Weighted clusters for the spin-1/2 ring-exchange model on a 1/2-depleted body-centred cubic lattice, J = (1, 1, 0.6), K = 0.5

Spins 1/2 sit on an infinite body-centred cubic lattice with 1/2 of its sites removed. Its 3D cell has four sites (A1 to A4), and A4(0,0,−1) is A4 shifted by (0,0,−1) cells. Each cell's eight bonds form three symmetry classes:
class 1, J₁ = 1: A1–A4, A2–A3 (making dimers)
class 2, J₂ = 1: A1–A4(0,0,−1), A2–A3(0,−1,0) (making dimers)
class 3, J₃ = 0.6: A1–A2, A1–A2(1,0,0), A3–A4, A3–A4(−1,0,0) (making chains)
H = Σ J Sᵢ·Sⱼ + K Σ R counts each bond once, with K = 0.5 and ħ = 1. Each cell has a term R on the rings A1–A2–A3–A4 and A1–A2(1,0,0)–A3(1,0,0)–A4. It is the cyclic permutation of the four spins plus its inverse. Bound the ground-state energy per site, e.

Bounds are rounded outwards (lower ones down, upper ones up). Unless stated otherwise, gaps and percentages come from the printed numbers.

Let c₁, c₂, c₃ be the means of ⟨S·S⟩ over each class and r that of ⟨R⟩ over the rings. Then e = 0.5 c₁ + 0.5 c₂ + 0.6 c₃ + 0.25 r. One bond has S·S = −3/4, 1/4 at total spin 0, 1, with levels −0.75, 0.25 in classes 1 and 2; −0.45, 0.15 in class 3. R lies between −2 and 2. Term by term, e ≥ −0.75 − 0.45 − (1/2) × 1 = −1.7000.

Any state bounds e from above. These repeat a unit along the given cell vectors, perhaps with commuting or disjoint gates on top, so that interval arithmetic can evaluate them on the infinite lattice.
optimized unit | repeated by | e ≤
four unentangled spins | (1,0,0) (0,1,0) (0,0,1) | −0.4 + 10⁻⁶
one 16-site cluster | (2,0,0) (0,1,0) (0,1,−2) | −0.5566
one 16-site cluster joined by three 4-site and two 2-site gates | (2,0,0) (0,1,0) (0,1,−2) | −0.5834

For Anderson's cluster bound, spread one cell's total couplings, 2 for c₁, 2 for c₂, 2.4 for c₃ and 1 for r, over the matching terms in a cluster, to make an operator W. Averaged over its symmetry copies, ⟨W⟩ = 4e in the ground state, so e ≥ λ/4 for its lowest eigenvalue λ. The weights can be tuned, and other terms added with weights that cancel over equivalent places, since neither changes that average. These are five of 38 clusters tried with tuned weights, each the best trade-off of bound and simplicity in its size range, except IV, picked as a weaker contrast:
I, a class-1 bond with its six neighbours: A1, A4, A1(0,0,1), A4(0,0,−1), A2, A3, A2(1,0,0), A3(1,0,0)
II, a square with six of its eight neighbours: A1, A2, A3, A4, A1(−1,0,0), A4(−1,0,0), A2(1,0,0), A3(1,0,0), A1(0,0,1), A3(0,−1,0)
III, a square with its eight neighbours: A1, A2, A3, A4, A1(−1,0,0), A2(1,0,0), A3(1,0,0), A4(−1,0,0), A1(0,0,1), A2(0,1,0), A3(0,−1,0), A4(0,0,−1)
IV, a hexagon with six of its twelve neighbours: A1, A2, A1(−1,0,0), A4(−1,0,−1), A3(0,0,−1), A4(0,0,−1), A3, A2(0,0,−1), A4, A1(0,0,−1), A4(−1,0,0), A1(−1,0,−1)
V, a square with its eight neighbours and four further sites: A1, A2, A3, A4, A1(−1,0,0), A2(1,0,0), A3(1,0,0), A4(−1,0,0), A1(0,0,1), A2(0,1,0), A3(0,−1,0), A4(0,0,−1), A1(1,0,0), A2(−1,0,0), A3(−1,0,0), A4(1,0,0)

The table has certified lower bounds on e, with the number of free weights in brackets. The gap is from a row's best bound to the best trial state's energy, relative to 0.6459, that state's depth below the infinite-temperature energy 0.0625.
cluster | sites | bonds by class | equal weights | tuned weights | added pair terms | added four-site terms | gap | seconds
I | 8 | 3+2+4 | −0.8902 | −0.7771 (1) | none free | none free | 30% | 0.2
II | 10 | 4+2+6 | −0.8660 | −0.7449 (4) | −0.7350 (12) | −0.7176 (98) | 21% | 3
III | 12 | 4+4+6 | −0.8216 | −0.7262 (3) | −0.7185 (6) | −0.7136 (54) | 20% | 4
IV | 12 | 6+2+8 | −0.8124 | −0.7993 (2) | −0.7966 (4) | −0.7954 (12) | 33% | 0.7
V | 16 | 6+4+10 | −0.8100 | −0.7195 (6) | −0.7116 (16) | not run | 20% | 26
On V, tuned weights close 40% of the gap from −0.8100 and added pair terms 3.5%. The 10 sites of II beat the 12 of IV by 0.0778.

Number the sites of V from 1 to 16. Each row's terms share its weight evenly.
for | terms | equal weight | mean in a ground state of that W | tuned weight
c₁ | 1–4, 2–3 | 2/3 | −0.128 | 1.74
c₁ | 5–8, 6–7 | 2/3 | −0.230 | 0.18
c₁ | 13–16, 14–15 | 2/3 | −0.257 | 0.08
c₂ | 1–12, 2–11, 3–10, 4–9 | 2 | −0.616 | 2
c₃ | 1–2, 3–4 | 0.48 | −0.119 | 1.3
c₃ | 1–6, 2–5, 3–8, 4–7 | 0.96 | −0.125 | 0.92
c₃ | 5–14, 6–13, 7–16, 8–15 | 0.96 | −0.237 | 0.18
r | 1–2–3–4 | 0.2 | −0.583 | 0.46
r | 1–6–7–4, 5–2–3–8 | 0.4 | −0.796 | 0.49
r | 5–14–15–8, 13–6–7–16 | 0.4 | −1.892 | 0.05
Equal weights let r be −1.892 on 5–14–15–8 but −0.583 on the equivalent 1–2–3–4. Tuning gives these two terms the weights 0.025 and 0.46, and both means become −1.169 in a mixture of the tuned W's lowest states. For total Sᶻ = 0, 1, 2, 3, 4, W's lowest levels are −2.8789, −2.8777, −2.8777, −2.8053, −2.6714, and no other sector goes below the least of them. With these rounded weights, interval Cholesky factorization proves W ≥ −2.8789, so e ≥ −0.7198. The table's −0.7195 comes from a separate certificate, with the weights tuned to seven decimals.

That optimum still tells apart operators that the lattice makes equivalent. Added terms equalize the sets (a), (b) and (c) in turn, each the best of up to four tried, using three of the ten further free weights.
set | added terms | mean just before its turn | weight
(a) | S·S on 1–10, 2–9, 3–12, 4–11 | −0.073 | 0.33
(a) | S·S on 5–10, 6–9, 7–12, 8–11 | −0.188 | −0.33
(b) | S·S on 1–8, 2–7, 3–6, 4–5 | −0.090 | −0.31
(b) | S·S on 1–16, 2–15, 3–14, 4–13 | −0.050 | 0.31
(c) | S·S on 5–9, 6–10, 7–11, 8–12 | 0.092 | −0.1
(c) | S·S on 9–13, 10–14, 11–15, 12–16 | 0.129 | 0.1
The ten earlier weights are now 1.64, 0.33, 0.03, 2, 0.97, 1.37, 0.06, 0.48, 0.5, 0.02. With this rounding, W ≥ −2.8515, so e ≥ −0.7129, a gain of 0.0069. With unrounded weights, the three steps bring 76.7%, 15.5% and 7.8% of the gain. The table's −0.7116 comes from a separate certificate, with all 16 free weights tuned to seven decimals.

The best lower bound is the table's entry for V with added pair terms, whose certificate isn't printed. So −0.7116 ≤ e ≤ −0.5834, which is 0.1834 to 0.3116 below the unentangled state's −0.4. Diagonalizing 20 sites with periods (2,0,−1) (1,1,1) (0,1,−1) gives an uncertified −0.6480.
uncertified mean | optimum of cluster V | best trial state | difference × coefficient in e
c₁ | −0.2450 | −0.2770 | −0.0160
c₂ | −0.3890 | −0.3297 | 0.0297
c₃ | −0.1641 | −0.2043 | −0.0241
r | −1.1845 | −0.6301 | 0.1386
The last column adds up to 0.1282, which is cluster V's gap.

Retuning cluster III, without added terms, at other values of K gives these bounds, beside its uncertified means:
K | e ≥ | c₁ | c₂ | c₃ | r
−0.1 | −0.6212 | −0.48 | −0.35 | −0.28 | 0.77
0.1 | −0.5826 | −0.37 | −0.47 | −0.27 | −0.03
0.3 | −0.6242 | −0.30 | −0.45 | −0.23 | −0.76
0.7 | −0.8668 | −0.23 | −0.24 | −0.17 | −1.52
0.9 | −1.0252 | −0.22 | −0.17 | −0.16 | −1.63
1.3 | −1.3618 | −0.21 | −0.11 | −0.14 | −1.72
Used as a trial state at another K, the original ground state has energy e + (0.5 r)(K − 0.5), which can't be below that row's bound. Since e ≤ −0.5834, K = 1.3 gives r ≥ (−1.3618 + 0.5834)/0.4 ≥ −1.946 and K = 0.1 gives r ≤ (−0.5826 + 0.5834)/(−0.2) ≤ −0.004.